The π population of C1 in nitrosoethylene from density matrices under an energy cap

Nitrosoethylene, C₂H₃NO, is the planar all-trans zigzag CH₂–CH–N–O, numbered 1 to 4 in that order. Its chain bonds lie in the yz plane at ±30° to +y, with the even atoms towards +z, and all its angles are 120°. It has C1–C2 = 1.34, C2–N3 = 1.41, N3–O4 = 1.21 and C–H = 1.09 Å. Ĥ is the Coulomb Hamiltonian of 4 π electrons (26 more are frozen) in 4 orbitals: π₁² π₂² of Hartree–Fock (RHF) in cc-pVDZ, and the 2 virtual π combinations closest to the STO-3G space. Its rounded integrals define a finite-basis problem, not the continuum one. Energies are in mEh, with totals counted from E(RHF) = −206.691 Eh. The Fock levels are π₁ −595 (46% on O4), π₂ −405, π₃ 125 (35% on N3) and π₄ 314 (42% on C2). Percentages are uncertified weights of orbitals on atoms and, below, of vectors in excitations i → a of the RHF determinant (only the largest are listed).

ψ is the lowest of 20 ¹A′ states (in Cs), and A is the π population of C1, the number of electrons in its atomic orbital. Operators are projected on these states. Atomic orbitals are the valence STO-3G functions, projected on the active orbitals and Löwdin-orthogonalized. Enclose ⟨A⟩ in ψ by semidefinite programs over the 86 elements of the one- and two-electron density matrices, given the electron number N, the spin S and an upper bound U on the energy. Bounds are rounded outwards. Widths are taken from the printed bounds; other table entries, intermediate steps and diagnostics use unrounded values.

The one-electron matrix of A has the rounded eigenvalues 0 (×3), 1. Filling the unrounded ones from either end with 2 pairs gives A₋ = 0 ≤ A ≤ A₊ = 2. Shell by shell, RHF gives 2×0.0223 (π₁) + 2×0.4184 (π₂) ≈ 0.881. Every state has ⟨O†O⟩ ≥ 0 for O ~ aa (D), a†a† (Q) and a†a (G), and ⟨O†O + OO†⟩ ≥ 0 for aaa (T1) and a†aa (T2). For O ~ a†a that keep its spin and spatial symmetry, the eigenstate ψ also obeys 6 Brillouin equations ⟨[Ĥ, O]⟩ = 0 (B) and, being the lowest, stability, ⟨[O†, [Ĥ, O]]⟩ ≥ 0 (St). So ⟨A⟩ lies between the extremes of A over all density matrices that pass these tests and have ⟨Ĥ⟩ ≤ U; no gap is needed. With U = −67.13, from full CI, verified dual solutions give these intervals, whose widths are in units of 0.0439, the distance from RHF's 0.8814 to the uncertified true 0.9253:
conditions | largest block | seconds | energy ≥ | ⟨A⟩ | width
D and occupations ≤ 2 | 10 | 0.13 | −637 | [A₋, A₊] | 46
DQ | 10 | 0.15 | −86 | [0.69, 1.14] | 10
DQG | 16 | 0.24 | −68.9 | [0.85, 0.99] | 3.2
DQG + B | 16 | 0.24 | −68.9 | [0.908, 0.934] | 0.59
DQG + T1 + T2 | 64 | 0.88 | −67.134 | [0.9224, 0.9282] | 0.13
DQG + T1 + T2 + B | 64 | 0.94 | −67.134 | [0.92477, 0.92577] | 0.023

B removes 81% of the DQG width. It cannot raise the energy bound, since the relaxed set is closed under orbital rotations. T1 and T2 take the distance from that bound to U from 1.77 to 0.004, for which a square-root law predicts a width of 0.14×√(0.004/1.77) ≈ 0.0067; it is 0.0058. Keeping occupations between 0 and 2, DQG + B gives [0.892, 0.940] without D, [0.897, 0.935] without Q and [0.870, 0.964] without G.

On states of this N and S, with the squares O†O sorted by O's spin, the DQG certificates read, with rounded multipliers, A − 0.85 ⪰ 0.0201(U − Ĥ) + squares, whose mean in ψ includes 35% from singlet D, 29% from singlet G and 23% from triplet G; and 0.99 − A ⪰ 0.0198(U − Ĥ) + squares, whose mean in ψ includes 43% from singlet D, 32% from singlet G and 15% from triplet G. DQG's extreme one-electron density matrices (uncertified) differ most in:
element | of A | at the minimum | in ψ | at the maximum
π₂–π₃ | 0.344 | −0.013 | 0.055 | 0.096
π₂–π₄ | 0.34 | −0.036 | −0.007 | 0.041
π₁–π₃ | 0.079 | −0.045 | −0.025 | −0.022
π₁–π₄ | 0.079 | 0.004 | 0.015 | 0.021
The minimum has |⟨[Ĥ, O]⟩| = 63 for the rotation of π₂ into π₄, and a violated doublet T2 condition, led by a†(π₂) a(π₃) a(π₁). The maximum has |⟨[Ĥ, O]⟩| = 65 for the rotation of π₂ into π₄, and a violated doublet T2 condition, led by a†(π₂) a(π₃) a(π₁).

Looser caps give these intervals, beside the extremes over genuine states under the same cap:
cap U | all ¹A′ states (uncertified) | DQG | DQG + B | DQG + B + St
none | – | [A₋, A₊] | [0.02, 2.00] | [0.38, 1.50]
0 (RHF) | [0.48, 1.35] | [0.47, 1.36] | [0.80, 1.03] | [0.80, 1.03]
−64.6 (CISD) | [0.84, 1.01] | [0.81, 1.03] | [0.901, 0.942] | [0.901, 0.942]
−67.13 (full CI) | [0.9224, 0.9281] | [0.85, 0.99] | [0.908, 0.934] | [0.908, 0.934]

Under the RHF and CISD caps, DQG + B gives a narrower interval than perfect knowledge of which density matrices belong to states would. With no cap, B and St leave 56% of DQG's interval, and B alone 99%. The RHF value, 0.881423, is first excluded by DQG + B, and DQG + T1 + T2 + B proves that correlation in this space raises ⟨A⟩ by 0.04334 to 0.04435.